Quantum free energy of a quartic oscillator at T = 1/2

With ħ and Boltzmann's constant 1, H = p²/2 + V on the whole line, and V = (1/2)x⁴ + (1/2)x². Bound F = −T ln Z, where Z = tr e^(−H/T).

Bounds are rounded outwards (lower ones down, upper ones up), and the gaps between them come from the printed numbers, unless stated otherwise.

Take a Gaussian state centred at 0 with variances 3/10 in x and 11/12 in p. By Wick, ⟨x⁴⟩ = 27/100 and ⟨x²⟩ = 3/10, so ⟨H⟩ = 11/24 + 27/200 + 3/20 = 223/300. The variances' product is (n + ½)² = 11/40, and that Bose occupation n gives the entropy S = (n + 1)ln(n + 1) − n ln n ≈ 0.1153. Any state has ⟨H⟩ − TS ≥ F (Gibbs–Bogoliubov), so F ≤ 0.6857.

Oscillator states |n⟩ of frequency 5/3 have ⟨H⟩ = (27/100)n² + (421/300)n + 421/600, whose lowest values are 0.702, 2.375, 4.588, 7.342, 10.635. By Peierls's inequality their Boltzmann factors sum to at most Z, so all those with n ≤ 39 together give F ≤ 0.6842.

From below, V = x² − 1/8 + P with P = (1/2)(x² − 1/2)² ≥ 0. Dropping P lowers every level, and leaves a harmonic well with floor −1/8 and ω² = 2. The floor plus T ln(2 sinh(ω/2T)), about −0.1250 + 0.6766, gives F ≥ 0.5516.

Golden–Thompson, tr e^(A+B) ≤ tr e^A e^B, puts F above its classical value: Z ≤ √(T/2π) ∫e^(−V/T). The first factor is 0.2821, and interval arithmetic puts the integral at most 1.36843, so F ≥ 0.4759. Keeping ω²x²/2 with the kinetic energy, for ω = 3/2, Mehler's kernel gives Z ≤ √(ω/(2π sinh(ω/T))) ∫exp((κx² − V)/T) with κ = ω²/2 − Tω tanh(ω/2T) ≈ 0.4461. The first factor is 0.15437, and with κ unrounded the integral is at most 1.7494, so F ≥ 0.6545.

Jensen's inequality for paths about their centroid (Feynman–Hibbs) smears V with variance 1/(12T) = 1/6 into (1/2)x⁴ + x² + 1/8. The same formula then bounds Z from below, with an integral of at least 0.8719, so F ≤ 0.7013. Binding paths to their centroid with frequency ω = 5/3 (Feynman–Kleinert) cuts the variance to v = (T/ω²)(u coth u − 1) ≈ 0.1422, where u = ω/2T, and adds T ln(sinh u/u) − ω²v/2 ≈ 0.0157. The potential is then about 0.5x⁴ + 0.9266x² + 0.1171. Unrounded, it gives an integral of at least 0.90897, so F ≤ 0.6805.

Another split, picked for its gap in a larger basis, is V = (5/2)x² − 2 + P with P = (1/2)(x² − 2)². Now keep P, and let Π project on the harmonic well's lowest states. The levels of ΠHΠ bound F from above. Replacing P by the smaller PΠ(ΠPΠ)⁻¹ΠP (Bazley–Fox) bounds it from below, and changes only finitely many harmonic levels, so the rest sum exactly. Gaps are relative to the estimated mean energy above V's minimum, Δ ≈ 0.759.
states | F ≥ | F ≤ | gap/Δ | time
2 | 0.665 | 0.728 | 8.3% | <0.01 s
4 | 0.6766 | 0.6783 | 0.22% | <0.01 s
6 | 0.67691 | 0.67714 | 0.030% | <0.01 s
8 | 0.676930 | 0.676953 | 0.0030% | <0.01 s
12 | 0.6769340 | 0.6769344 | 5.3×10⁻⁵% | <0.01 s
With 8 states the first levels lie in [0.6961, 0.6962], [2.3243, 2.3246], [4.3274, 4.3279], [6.577, 6.581], [9.01, 9.10]. With the first split, 12 states would leave an unrounded gap of 0.0010% of Δ.

These are the bounds on F over a range of temperatures, with each simple method's parameters chosen anew.
T | harmonic: F ≥ | classical: F ≥ | Mehler: F ≥ | 12 states | Gaussian: F ≤ | Peierls: F ≤ | Hibbs: F ≤ | Kleinert: F ≤
2 | −0.713 | −0.432 | −0.357 | [−0.341, −0.340] | −0.285 | −0.309 | −0.339 | −0.340
1 | 0.303 | 0.359 | 0.474 | [0.492, 0.493] | 0.512 | 0.508 | 0.499 | 0.495
1/2 | 0.551 | 0.475 | 0.654 | [0.676, 0.677] | 0.686 | 0.685 | 0.702 | 0.681
1/4 | 0.588 | 0.390 | 0.666 | [0.695, 0.696] | 0.703 | 0.702 | 0.826 | 0.701
1/8 | 0.589 | 0.274 | 0.654 | [0.696, 0.697] | 0.703 | 0.702 | 1.362 | 0.702